Four bosons on a ring with a barrier

Four bosons (ħ = m = 1) move in the continuum on a ring of circumference 12, with −6 ≤ x ≤ 6, in the potential v(x) = 0.2χ[−0.25, 0.25], where χ is 1 on its interval and 0 elsewhere. They have the softened dipolar repulsion w(r) = 1/(r² + 1)^(3/2) along the chord r = (12/π)|sin(πΔx/12)|. E is the lowest level without flux. What does a flux Φ of half a quantum do?

Bounds, including those on w and one-particle levels, are rounded outwards (lower ones down, upper ones up). Gaps come from the printed numbers.

The lowest one-particle levels are:
Φ | orbital | free wavenumber | energy to first order in v | certified at least
0 | 1 | 0 | 0 + 0.008 | 0.006
0 | 2, 3 | ±(1/6)π | 0.137 + 0.008 ± 0.008 | 0.137, 0.153
0 | 4, 5 | ±(1/3)π | 0.548 + 0.008 ± 0.008 | 0.548, 0.564
½ | 1, 2 | ±(1/12)π | 0.034 + 0.008 ± 0.008 | 0.034, 0.049
Dropping w gives E ≥ 4 × 0.006 = 0.024, and w ≥ w(12/π) ≥ 0.016 for each of six pairs raises that to 0.120.

A preliminary trial state gives E ≤ 0.76. Bazley's inequality w ≥ P[P(w + c)⁻¹P]⁻¹P − c holds for any projection P and shift c > 0. If P keeps the orbital products with energy under the cutoff 0.76 + 6c, all others stay at or above 0.76, and a finite matrix gives the bound. Projected singly, the pairs in the orbitals (1,1,1,1), even or odd under exchange, would trade means for harmonic means:
pair | number | ⟨w⟩ | 1/⟨1/(w + 0.1)⟩ − 0.1
(1,1) even | 6 | 0.176 | 0.070
First order is about 0.024 + 6 × 0.176 ≈ 1.080. The cutoff 1.36 keeps 46 states and gives 0.668. The best trial state's main configurations in the first eight orbitals have these uncertified weights.
orbitals | energy | in that matrix's lowest state | in the best trial state
(1,1,1,1) | 4 × 0.006 = 0.024 | 0.7119 | 0.6873
(1,1,2,2) | 2 × 0.006 + 2 × 0.137 = 0.286 | 0.1096 | 0.1037
(1,1,3,3) | 2 × 0.006 + 2 × 0.153 = 0.318 | 0.0907 | 0.0871
(1,1,1,3) | 3 × 0.006 + 0.153 = 0.171 | 0.0227 | 0.0242
(1,2,3,4) | 0.006 + 0.137 + 0.153 + 0.548 = 0.844 | 0.0185 | 0.0220
(1,1,4,4) | 2 × 0.006 + 2 × 0.548 = 1.108 | 0.0089 | 0.0125
(1,1,5,5) | 2 × 0.006 + 2 × 0.564 = 1.140 | 0.0079 | 0.0115
all others | – | 0.0298 | 0.0517

Rayleigh–Ritz gives upper bounds, and gaps are relative to w's effect, 0.719.
c | cutoff | states | lower | upper | gap | time
0.1 | 1.36 | 46 | 0.66 | 0.77 | 15% | 60 ms
0.3 | 2.56 | 147 | 0.726 | 0.747 | 2.9% | 80 ms
0.7 | 4.96 | 454 | 0.7396 | 0.7436 | 0.56% | 0.20 s
1.5 | 9.76 | 1546 | 0.74250 | 0.74305 | 0.076% | 2.6 s
So 0.74250 ≤ E ≤ 0.74305. The trial state has ⟨Σw⟩ ≈ 0.561 and largest natural occupations 3.321, 0.294, 0.270, 0.053.

The same method encloses the other state.
state | bound without w | main orbitals and weight | lower | upper | minus E
lowest level at Φ = ½ | 0.136 | (1,1,2,2), 49% | 0.87543 | 0.87597 | [0.13238, 0.13347]
The flux raises the ground state by between 0.13238 and 0.13347.

Other repulsions give:
w | ground state at Φ = 0 | at Φ = ½ | shift
0.1/(r² + 1)^(3/2) | [0.12548, 0.12560] | [0.25592, 0.25633] | [0.13032, 0.13085]
0.25/(r² + 1)^(3/2) | [0.25186, 0.25237] | [0.38582, 0.38663] | [0.13345, 0.13477]
0.5/(r² + 1)^(3/2) | [0.4334, 0.4355] | [0.5678, 0.5699] | [0.1323, 0.1365]
1.5/(r² + 1)^(3/2) | [1.0007, 1.0048] | [1.1321, 1.1360] | [0.1273, 0.1353]